A ladder of bounds on the lowest ¹A′, ³A′ and ³A″ levels of BeH₂⁴⁺ (triangle with sides R and 3R/2 at 120°, R = 1.25 bohr)

Two electrons move in the continuum around fixed nuclei: Be is a distance R from H(1) and H(2) is 3R/2 from it, at an angle of 120°, where R = 1.25. In atomic units Ĥ = h₁ + h₂ + 1/r₁₂, with h = −∇²/2 − 4/r_Be − 1/r_H(1) − 1/r_H(2). Energies omit the nuclear repulsion, 4/1.25 + 1/1.875 + 4/2.724 ≈ 5.202. The point group is Cs, with Be at (0.63, 0, 0), H(1) at (−0.50, −0.53, 0) and H(2) at (−2.04, 0.53, 0). In each of the sectors ¹A′ (totally symmetric), ³A′ and ³A″ (transforming like z), the levels are E₀ ≤ E₁ ≤ …, with each multiplet counted once. Enclose E₀.

Bounds are rounded outwards (lower ones and ρ down, upper ones up). Percentage gaps come from the printed numbers.

The simplest bound unites the centres. With the hydrogen-like g_A = −∇²/2 − 6/r_A, h = (2/3)g_Be + (1/6)g_H(1) + (1/6)g_H(2), so dropping the repulsion and filling each g's shells gives at least −36 for singlets (1s²) and −22.5 for triplets (1s 2s). The states of h below −1.29 are counted by the eigenvalues above 1 of its Birman–Schwinger kernel. Expanding that in 1518 Sturmians, with a bound on the rest, shows that eigenvalue number 16 is at most 0.97, so there are only 15: 11×a′ + 4×a″. Gaussian orbitals |i⟩ approximate those, and 11×a′ + 4×a″ more allow for correlation. Bounds on their residuals prove h ≥ Σ eᵢ|i⟩⟨i| − 1.29(1 − P), where P projects on all 30. These are the main ones used below, with their radius about the centre of charge, their mean inverse distance from each kind of centre (which shows where they sit) and their e:

orbital | √⟨r²⟩ | ⟨1/r_Be⟩ | ⟨1/r_H(1)⟩ | ⟨1/r_H(2)⟩ | e
1a′ | 0.757 | 4.00 | 0.81 | 0.37 | −9.174
2a′ | 1.08 | 1.02 | 1.50 | 0.52 | −3.757
3a′ | 1.35 | 1.02 | 0.72 | 0.42 | −3.063
1a″ | 1.35 | 1.05 | 0.71 | 0.37 | −3.031
4a′ | 1.8 | 1.05 | 0.52 | 0.31 | −2.792
5a′ | 2.1 | 0.57 | 0.62 | 1.13 | −2.324
2a″ | 2.1 | 0.56 | 0.59 | 0.47 | −1.837
3a″ | 2.3 | 0.53 | 0.50 | 0.35 | −1.657
4a″ | 2.9 | 0.51 | 0.41 | 0.27 | −1.518

¹A′ has 22·23/2 (a′⊗a′) + 8·9/2 (a″⊗a″) = 289 configurations. ³A′ has 22·21/2 (a′⊗a′) + 8·7/2 (a″⊗a″) = 259 configurations. ³A″ has 22·8 (a′⊗a″) = 176 configurations. Without repulsion a configuration has its bare energy, the sum of its e. A state with an electron outside P is only known to lie above −9.174 − 1.29 = −10.464, a ceiling on every bound from these orbitals. Bazley's projection restores part of the repulsion: by Cauchy–Schwarz, 1/r₁₂ is at least the operator that is (Q r₁₂ Q)⁻¹ on a set Q of configurations and 0 elsewhere, so that replacement lowers every level.

Alone in Q, a configuration is lifted by 1/⟨r₁₂⟩, which is less than its true ⟨1/r₁₂⟩, while the others stay at their bare energies. The lowest few are:

sector | configuration | bare | ⟨r₁₂⟩ | bare + 1/⟨r₁₂⟩ | ⟨1/r₁₂⟩
¹A′ | (1a′)² | −9.174 − 9.174 = −18.348 | 0.5480 | −16.52 | 2.50
¹A′ | 1a′ 2a′ | −9.174 − 3.757 = −12.931 | 1.303 | −12.16 | 1.02
¹A′ | 1a′ 3a′ | −9.174 − 3.063 = −12.237 | 1.245 | −11.43 | 1.07
¹A′ | 1a′ 4a′ | −9.174 − 2.792 = −11.966 | 1.380 | −11.24 | 1.01
³A′ | 1a′ 2a′ | −9.174 − 3.757 = −12.931 | 1.360 | −12.20 | 0.864
³A′ | 1a′ 3a′ | −9.174 − 3.063 = −12.237 | 1.316 | −11.48 | 0.922
³A′ | 1a′ 4a′ | −9.174 − 2.792 = −11.966 | 1.421 | −11.26 | 0.842
³A′ | 1a′ 5a′ | −9.174 − 2.324 = −11.498 | 2.445 | −11.09 | 0.510
³A″ | 1a′ 1a″ | −9.174 − 3.031 = −12.205 | 1.279 | −11.42 | 0.941
³A″ | 1a′ 2a″ | −9.174 − 1.837 = −11.011 | 2.232 | −10.56 | 0.544
³A″ | 1a′ 3a″ | −9.174 − 1.657 = −10.831 | 2.216 | −10.38 | 0.525
³A″ | 1a′ 4a″ | −9.174 − 1.518 = −10.692 | 2.610 | −10.31 | 0.484

With Q made of all configurations of the lowest orbitals (15 s in all), each sector's first two levels are bounded as follows:

orbitals | size of Q in ¹A′ | E₀ ≥ | E₁ ≥ | size of Q in ³A′ | E₀ ≥ | E₁ ≥ | size of Q in ³A″ | E₀ ≥ | E₁ ≥
1 | 1 | −16.524 | −12.931 | 0 | −12.931 | −12.237 | 0 | −12.205 | −11.011
2 | 3 | −16.499 | −12.237 | 1 | −12.237 | −12.196 | 0 | −12.205 | −11.011
3 | 6 | −16.497 | −12.144 | 3 | −12.196 | −11.966 | 0 | −12.205 | −11.011
4 | 7 | −16.495 | −12.143 | 3 | −12.196 | −11.966 | 3 | −11.422 | −11.011
6 | 16 | −16.456 | −12.122 | 10 | −12.178 | −11.472 | 5 | −11.418 | −11.011
9 | 31 | −16.450 | −12.110 | 22 | −12.168 | −11.466 | 14 | −11.410 | −10.831
15 | 76 | −16.438 | −12.102 | 61 | −12.163 | −11.449 | 44 | −11.392 | −10.546
22 | 157 | −16.394 | −12.076 | 135 | −12.146 | −11.427 | 96 | −11.367 | −10.520
30 | 289 | −16.162 | −12.026 | 259 | −12.120 | −11.404 | 176 | −11.339 | −10.512

For a normalized ψ of K symmetrized correlated Gaussians, λ = ⟨Ĥ⟩ is an upper bound and r = (Ĥ − λ)ψ is the residual. If λ < ρ ≤ E₁, then (Ĥ − E₀)(Ĥ − ρ) ≥ 0, which gives Temple's E₀ ≥ λ − ‖r‖²/(ρ − λ). Even with half its kinetic energy, h is certified to stay above −18.5. So with T the electrons' kinetic energy and any s > 0, Ĥ + c ≥ (T + s)/2 for c = 37 + s/2. Dividing the product by Ĥ + c discounts the residual's short wavelengths, and gives the weighted bound E₀ ≥ λ − μ(ρ + c)/(ρ − λ) for a certified μ ≥ 2⟨r|(T + s)⁻¹|r⟩. Both norms are rounded up far enough to cover the rounding of λ.

¹A′ has ρ = −12.026, s = 10 and c = 42:

K | λ | ‖r‖² | μ | Temple's bound | weighted bound | seconds
2 | −15.664 | 119 | 0.713 | −48.4 | −21.539 | 0.1
4 | −15.926 | 74.9 | 0.178 | −35.2 | −17.295 | 0.2
8 | −15.994 | 39.5 | 0.0275 | −25.95 | −16.202 | 0.4
16 | −16.0049 | 18.8 | 0.00432 | −20.73 | −16.0375 | 1
32 | −16.00656 | 7.08 | 0.000402 | −17.79 | −16.00959 | 2.1
64 | −16.006716 | 2.90 | 3.07×10⁻⁵ | −16.736 | −16.006948 | 5.4
128 | −16.0067274 | 1.21 | 2.91×10⁻⁶ | −16.311 | −16.0067494 | 14

In the last row ρ − λ = 3.9807274, so the weighted bound subtracts 2.91×10⁻⁶·29.974/3.9807274 ≤ 0.0000220.

³A′ has ρ = −11.404, s = 10 and c = 42:

K | λ | ‖r‖² | μ | Temple's bound | weighted bound | seconds
4 | −11.957 | 54.2 | 0.191 | −110.0 | −22.525 | 0.2
8 | −12.057 | 39.0 | 0.0813 | −71.8 | −15.867 | 0.4
16 | −12.098 | 22.9 | 0.0249 | −45.1 | −13.196 | 0.9
32 | −12.109 | 11.3 | 0.00427 | −28.2 | −12.295 | 1.9
64 | −12.1113 | 4.55 | 0.000529 | −18.55 | −12.1342 | 4.7
128 | −12.11160 | 1.77 | 6.32×10⁻⁵ | −14.62 | −12.11434 | 12
256 | −12.111623 | 1.15 | 1.02×10⁻⁵ | −13.74 | −12.112065 | 43

In the last row ρ − λ = 0.707623, so the weighted bound subtracts 1.02×10⁻⁵·30.596/0.707623 ≤ 0.000442.

³A″ has ρ = −10.512, s = 10 and c = 42:

K | λ | ‖r‖² | μ | Temple's bound | weighted bound | seconds
4 | −11.239 | 51.8 | 0.153 | −82.5 | −17.866 | 0.3
8 | −11.310 | 28.8 | 0.0289 | −47.5 | −12.451 | 0.7
16 | −11.324 | 13.9 | 0.00632 | −28.5 | −11.570 | 1.5
32 | −11.3282 | 6.74 | 0.00112 | −19.59 | −11.3715 | 3.3
64 | −11.32870 | 2.41 | 0.000200 | −14.28 | −11.33642 | 7.7
128 | −11.32877 | 2.21 | 5.32×10⁻⁵ | −14.04 | −11.33083 | 21
256 | −11.328792 | 1.19 | 1.40×10⁻⁵ | −12.79 | −11.329332 | 73

In the last row ρ − λ = 0.816792, so the weighted bound subtracts 1.40×10⁻⁵·31.488/0.816792 ≤ 0.000540.

Here are the lower bounds together. In brackets is each one's gap to the best upper bound, relative to the ionization energy (the ion's ground energy, from a separate trial function, less this level's upper bound: −9.173 + 16.006 = 6.833 for ¹A′, −9.173 + 12.111 = 2.938 for ³A′, −9.173 + 11.328 = 2.155 for ³A″).

method | ¹A′ | ³A′ | ³A″
united centres | −36 (293%) | −22.5 (354%) | −22.5 (518%)
bare | −18.348 (34%) | −12.931 (28%) | −12.205 (41%)
Bazley, one configuration | −16.524 (7.6%) | −12.237 (4.3%) | −11.424 (4.4%)
Bazley, 30 orbitals | −16.162 (2.3%) | −12.120 (0.29%) | −11.339 (0.47%)
Temple | −16.311 (4.5%) | −13.74 (55%) | −12.79 (68%)
weighted | −16.0067494 (0.00032%) | −12.112065 (0.015%) | −11.329332 (0.025%)
E₀ ∈ | [−16.0067494, −16.0067274] | [−12.112065, −12.111623] | [−11.329332, −11.328792]

³A′ − ¹A′ is in [3.8946624, 3.8951264], and the first row whose bound on ³A′ proves that order is "bare". ³A″ − ¹A′ is in [4.6773954, 4.6779574], and the first row whose bound on ³A″ proves that order is "bare". Adding at least 5.201 for the centres puts ¹A′ above −10.806, at least 2.791 above separated ground-state Be²⁺ + H⁺ + H⁺ (at most −(4 − 5/16)² ≤ −13.597, by a screened 1s² trial function). Adding at least 5.201 for the centres puts ³A′ above −6.912, at least 1.588 above separated ground-state Be³⁺ + H + H⁺ (−8 − 1/2 = −8.5). The lowest triplet is ³A′, as the same methods give ³A″ ≥ −11.329332. The last trial functions have these means, which are not bounds (Σ runs over the electrons, and equivalent centres are averaged):

state | kinetic energy | r₁₂ | 1/r₁₂ | Σ1/r_Be | Σ1/r_H(1) | Σ1/r_H(2)
¹A′ | 13.610 | 0.621 | 2.184 | 7.357 | 1.633 | 0.739
³A′ | 9.788 | 1.53 | 0.768 | 4.870 | 2.248 | 0.939
³A″ | 9.458 | 1.50 | 0.806 | 4.840 | 1.487 | 0.748